Quantum Max Cut on a polyhedron of 16 triangles and 2 quadrilaterals, with weights

On 12 qubits, hᵢⱼ = (1 − SWAPᵢⱼ)/2 projects on a singlet. Bound the top eigenvalue λ of Σ w hᵢⱼ over the 28 edges:
w = 3 on 1–2, 1–4, 1–7, 2–3, 3–4, 3–5, 5–6, 5–8, 6–7, 6–10, 7–8, 8–12, 9–10, 9–12, 10–11, 11–12
w = 1 on 2–5, 2–6, 2–7, 4–5, 4–7, 4–8, 5–11, 6–9, 6–11, 7–9, 8–9, 8–11

Bounds are rounded outwards (lower ones down, upper ones up). Percentages come from the printed bounds, and the share of λ that the matching achieves is rounded down.

Any state's score bounds λ from below. A maximum cut, {1,3,6,8,9,11} | {2,4,5,7,10,12}, misses 2–5, 2–7, 4–5, 4–7, 6–9, 6–11, 8–9, 8–11, and scores 52/2 as a product state. Singlets on the matching 1–4, 2–3, 5–8, 6–7, 9–12, 10–11 leave 1/4 on the other edges, and score 18 + 42/4 = 28.5.

From above, a star of d edges has Σh ≤ (d+1)/2, so the positive parts of 2⟨h⟩ − 1 form a fractional matching. Its dual, yᵢ + yⱼ ≥ w with y = 5/2 on {2,4,5,7,10,12} and 1/2 on {1,3,6,8,9,11}, gives λ ≤ (60 + 18)/2 = 39.

Squares of Hermitian operators are nonnegative, and expand by h² = h and {hᵢⱼ, hᵢₖ} = (hᵢⱼ + hᵢₖ − hⱼₖ)/2. Images are under the 8 symmetries generated by (1 3)(5 7)(9 11), (2 4)(6 8)(10 12) and (1 12 3 10)(2 9 4 11)(5 6 7 8).
  (9 − 5(h₁,₂ + h₁,₄) − 4h₁,₇)² = 81 − 42.5(h₁,₂ + h₁,₄) − 36h₁,₇ − 12.5h₂,₄ − 10(h₂,₇ + h₄,₇), weight 20, 4 images
  (7 − h₁,₇ − 4(h₆,₇ + h₇,₈) − 2h₇,₉)² = 49 − 8(h₁,₇ + h₆,₈) − 26(h₆,₇ + h₇,₈) − 15h₇,₉ − 2(h₁,₆ + h₁,₈) − h₁,₉ − 4(h₆,₉ + h₈,₉), weight 9, 4 images
  (7 − h₁,₇ − 4(h₆,₇ + h₇,₈) − 3h₇,₉)² = 49 − 7.5h₁,₇ − 24(h₆,₇ + h₇,₈) − 19.5h₇,₉ − 2(h₁,₆ + h₁,₈) − 1.5h₁,₉ − 8h₆,₈ − 6(h₆,₉ + h₈,₉), weight 8, 4 images
The weighted sum is ≥ 0, with constant 4×20×81 + 4×9×49 + 4×8×49 = 9812. Dropping non-edges, each coefficient of −h should reach 284w:
  8 edges like 1–2: 20×42.5 = 850, short by 2 each
  1–7, 3–5, 6–10, 8–12: 20×36 + 9×8 + 8×7.5 = 852
  8 edges like 2–5: 20×10 + 9×4 + 8×6 = 284
  2–6, 4–8, 5–11, 7–9: 9×15 + 8×19.5 = 291
  5–6, 5–8, 6–7, 7–8: 2×9×26 + 2×8×24 = 852
Since h ≤ 1, λ ≤ (9812 + 16)/284 < 34.6057.

Diagonalization certifies 33.8725 ≤ λ ≤ 33.8726. Measured from the lower end, the stars are 15% off and these squares 2.2%. At level k of a hierarchy, a semidefinite program finds the best sum of squares of degree-k polynomials in Paulis or swaps:
  Pauli level 1 (15 moments): λ ≤ 48.0001, 42% off
  swap level 1 (243 moments): λ ≤ 34.0479, 0.52% off
  Pauli level 2 (243 moments, 0.2 s): λ ≤ 33.9450, 0.21% off

Uncertified ⟨h⟩ at swap level 1 (in brackets, the top eigenstate), for one edge of each symmetry class: 0.72 (0.72) on 1–2, 0.48 (0.46) on 1–7, 0.11 (0.11) on 2–5, 0.44 (0.43) on 2–6, 0.70 (0.70) on 5–6.

Total spin 6 scores 0. For each lower total spin S, the top eigenvalue, and its bound from swap level 1 with ⟨hS²⟩ = S(S+1)⟨h⟩ imposed:
  S = 5, irrep [11,1], dimension 12 − 1 = 11: 9.5; bound 9.517
  S = 4, irrep [10,2], dimension 66 − 12 = 54: 17.117; bound 17.980
  S = 3, irrep [9,3], dimension 220 − 66 = 154: 23.820; bound 24.816
  S = 2, irrep [8,4], dimension 495 − 220 = 275: 28.682; bound 29.662
  S = 1, irrep [7,5], dimension 792 − 495 = 297: 31.953; bound 32.834
  S = 0, irrep [6,6], dimension 924 − 792 = 132: 33.873; bound 34.048
Only S = 0 has a bound reaching λ.

By the printed squares alone, the matching achieves 28.5/34.6057 ≥ 82.3% of λ.